Weighted clusters for a compass–Heisenberg-type model on a four-coordinated cubic net, K = (1, 1, 1), J = 0.2

Spins 1/2 with Pauli matrices σ = (X, Y, Z) sit on an infinite four-coordinated cubic net. Its 3D cell has eight sites (A1 to A8), and A6(0,0,1) is A6 shifted by (0,0,1) cells. Each cell's 16 bonds form three symmetry classes:
class 1, K₁ = 1: x-bonds A1–A2, A1–A5, A2–A7, A3–A4, A3–A6, A4–A8, A5–A7, A6–A8 (making squares)
class 2, K₂ = 1: y-bonds A1–A4, A2–A3, A5–A8, A6–A7 (making dimers)
class 3, K₃ = 1: z-bonds A1–A6(0,0,1), A2–A8(0,−1,0), A3–A5(−1,−1,−1), A4–A7(−1,0,0) (making dimers)
H = Σ K σᵞᵢσᵞⱼ + J Σ σᵢ·σⱼ counts each bond once, with J = 0.2. Here γ is the bond's own axis. Bound the ground-state energy per site, e.

Bounds are rounded outwards (lower ones down, upper ones up). Unless stated otherwise, gaps and percentages come from the printed numbers.

Let k₁, k₂, k₃ be the means of ⟨σᵞσᵞ⟩ over each class and c₁, c₂, c₃ those of ⟨σ·σ⟩ over each class. Then e = k₁ + 0.5 k₂ + 0.5 k₃ + 0.2 c₁ + 0.1 c₂ + 0.1 c₃. One bond is diagonal in Bell states, with levels −1.6, −0.8, 1.2, 1.2. Term by term, e ≥ −2 × 1.6 = −3.2000.

Any state bounds e from above. These repeat a unit along the given cell vectors, perhaps with commuting or disjoint gates on top, so that interval arithmetic can evaluate them on the infinite lattice.
optimized unit | repeated by | e ≤
eight unentangled spins | (1,0,0) (0,1,0) (0,0,1) | −1.4 + 10⁻⁶
eight spins with 16 commuting gates exp(−iθSᶻSᶻ), one a bond, in local axes | (1,0,0) (0,1,0) (0,0,1) | −1.6007
one 16-site cluster | (1,1,1) (1,0,−1) (0,1,0) | −1.5345
one 16-site cluster joined by four 4-site gates | (1,1,1) (1,0,−1) (0,1,0) | −1.6120

For Anderson's cluster bound, spread one cell's total couplings, 8 for k₁, 4 for k₂, 4 for k₃, 1.6 for c₁, 0.8 for c₂ and 0.8 for c₃, over the matching terms in a cluster, to make an operator W. Averaged over its symmetry copies, ⟨W⟩ = 8e in the ground state, so e ≥ λ/8 for its lowest eigenvalue λ. The weights can be tuned, and other terms added with weights that cancel over equivalent places, since neither changes that average. These are five of 38 clusters tried with tuned weights, each the best trade-off of bound and simplicity in its size range, except III, picked as a weaker contrast:
I, a class-2 bond with four of its six neighbours: A1, A4, A2, A3, A8, A7(−1,0,0)
II, a class-1 bond with its six neighbours: A1, A2, A3, A4, A5, A7, A6(0,0,1), A8(0,−1,0)
III, a hexagon with four of its eight neighbours: A1, A2, A3, A6, A8, A5, A4, A7, A1(0,0,−1), A6(0,0,1)
IV, A1 with its four neighbours and six further sites: A1, A4, A6(0,0,1), A2, A5, A7, A7(−1,0,0), A3, A8, A8(0,−1,0), A3(1,1,1)
V, a class-2 bond with its six neighbours and six further sites: A1, A4, A6(0,0,1), A7(−1,0,0), A2, A3, A5, A8, A6, A7, A2(0,1,0), A8(0,−1,0), A3(1,1,1), A5(−1,−1,−1)

The table has certified lower bounds on e, with the number of free weights in brackets. The gap is from a row's best bound to the best trial state's energy, relative to that energy's magnitude, 1.6120.
cluster | sites | bonds by class | equal weights | tuned weights | added pair terms | added four-site terms | gap | seconds
I | 6 | 3+2+1 | −1.8802 | −1.7505 (6) | −1.7033 (21) | −1.6991 (75) | 5.4% | 0.3
II | 8 | 5+2+2 | −1.8529 | −1.6867 (6) | −1.6809 (18) | not run | 4.3% | 0.6
III | 10 | 8+4+2 | −1.8483 | −1.7215 (4) | −1.6627 (20) | not run | 3.1% | 1
IV | 11 | 6+3+4 | −1.6977 | −1.6593 (10) | −1.6386 (62) | not run | 1.7% | 10
V | 14 | 8+4+6 | −1.6652 | −1.6410 (8) | −1.6328 (49) | not run | 1.3% | 26
On V, tuned weights close 45% of the gap from −1.6652 and added pair terms 15%.

Number the sites of V from 1 to 14. Each row's terms share its weight evenly.
for | terms | equal weight | mean in a ground state of that W | tuned weight
k₁ | 1–5, 1–7, 2–6, 2–8 | 4 | −0.735 | 7.46
k₁ | 5–10, 6–9, 7–10, 8–9 | 4 | −0.783 | 0.54
k₂ | 1–2 | 1 | −0.306 | 1.66
k₂ | 5–6, 7–8 | 2 | −0.306 | 1.73
k₂ | 9–10 | 1 | −0.384 | 0.61
k₃ | 1–3, 2–4 | 4/3 | −0.432 | 1.98
k₃ | 5–12, 6–14, 7–13, 8–11 | 8/3 | −0.410 | 2.02
c₁ | 1–5, 1–7, 2–6, 2–8 | 0.8 | −1.108 | 0.95
c₁ | 5–10, 6–9, 7–10, 8–9 | 0.8 | −1.177 | 0.65
c₂ | 1–2 | 0.2 | −1.357 | 0.47
c₂ | 5–6, 7–8 | 0.4 | −1.363 | 0.51
c₂ | 9–10 | 0.2 | −1.652 | −0.18
c₃ | 1–3, 2–4 | 4/15 | −1.650 | 0.35
c₃ | 5–12, 6–14, 7–13, 8–11 | 8/15 | −1.616 | 0.45
Equal weights let k₁ be −0.783 on 5–10 but −0.735 on the equivalent 1–5. Tuning gives these two terms the weights 0.14 and 1.9, and both means become −0.772 in a mixture of the tuned W's lowest states. With these rounded weights, interval Cholesky factorization proves W ≥ −13.1277, so e ≥ −1.6410.

That optimum still tells apart operators that the lattice makes equivalent. Added terms equalize the sets (a), (b) and (c) in turn, each the best of up to four tried, using five of the 41 further free weights.
set | added terms | mean just before its turn | weight
(a) | X₁X₁₁, X₁X₁₄, X₂X₁₂, X₂X₁₃ | −0.665 | 1.231
(a) | X₃X₈, X₄X₅, X₃X₆, X₄X₇ | −0.670 | −0.144
(a) | X₉X₁₂, X₁₀X₁₁, X₉X₁₃, X₁₀X₁₄ | −0.732 | −1.087
(b) | Z₁Z₁₂, Z₁Z₁₃, Z₂Z₁₄, Z₂Z₁₁ | 0.161 | −0.294
(b) | Z₄Z₈, Z₃Z₅, Z₄Z₆, Z₃Z₇ | 0.177 | 0.092
(b) | Z₁₀Z₁₂, Z₉Z₁₁, Z₁₀Z₁₃, Z₉Z₁₄ | 0.239 | 0.202
(c) | Y₃Y₁₀, Y₄Y₉ | −0.172 | −0.087
(c) | Y₅Y₁₃, Y₇Y₁₂, Y₆Y₁₁, Y₈Y₁₄ | −0.025 | 0.087
The 14 earlier weights are now 7.177, 0.823, 1.936, 2.06, 0.004, 1.995, 2.005, 1.086, 0.514, 0.483, 0.336, −0.019, 0.443, 0.357. With this rounding, W ≥ −13.0800, so e ≥ −1.6350, a gain of 0.006. With unrounded weights, the three steps bring 66%, 20% and 14% of the gain. The table's −1.6328 comes from a separate certificate, with all 49 free weights tuned to seven decimals.

The best lower bound is the table's entry for V with added pair terms, whose certificate isn't printed. So −1.6328 ≤ e ≤ −1.6120, which is 0.2120 to 0.2328 below the unentangled state's −1.4. Diagonalizing 16 sites with periods (1,1,1) (1,0,−1) (0,1,0) gives an uncertified −1.6313.
uncertified mean | optimum of cluster V | best trial state | difference × coefficient in e
k₁ | −0.7812 | −0.8451 | −0.0639
k₂ | −0.3219 | −0.2730 | 0.0245
k₃ | −0.3361 | −0.2539 | 0.0411
c₁ | −1.1876 | −1.1086 | 0.0158
c₂ | −1.4439 | −1.4288 | 0.0015
c₃ | −1.4056 | −1.3887 | 0.0017
The last column adds up to 0.0207, which differs from cluster V's gap of 0.0208 owing to rounding.

Retuning cluster IV, without added terms, at other values of J gives these bounds, beside some of its uncertified means:
J | e ≥ | c₁ | c₂ | c₃
−0.4 | −1.3501 | 0.25 | 0.58 | 0.55
−0.2 | −1.2135 | −0.17 | 0.71 | 0.70
0 | −1.1442 | −0.83 | −0.10 | −0.32
0.4 | −2.2067 | −1.31 | −1.46 | −1.47
0.6 | −2.7652 | −1.35 | −1.45 | −1.46
1 | −3.8960 | −1.39 | −1.45 | −1.44
Used as a trial state at another J, the original ground state has energy e + (c₁ + 0.5 c₂ + 0.5 c₃)(J − 0.2), which can't be below that row's bound. Since e ≤ −1.6120, J = 1 gives c₁ + 0.5 c₂ + 0.5 c₃ ≥ (−3.8960 + 1.6120)/0.8 ≥ −2.855 and J = 0 gives c₁ + 0.5 c₂ + 0.5 c₃ ≤ (−1.1442 + 1.6120)/(−0.2) ≤ −2.339.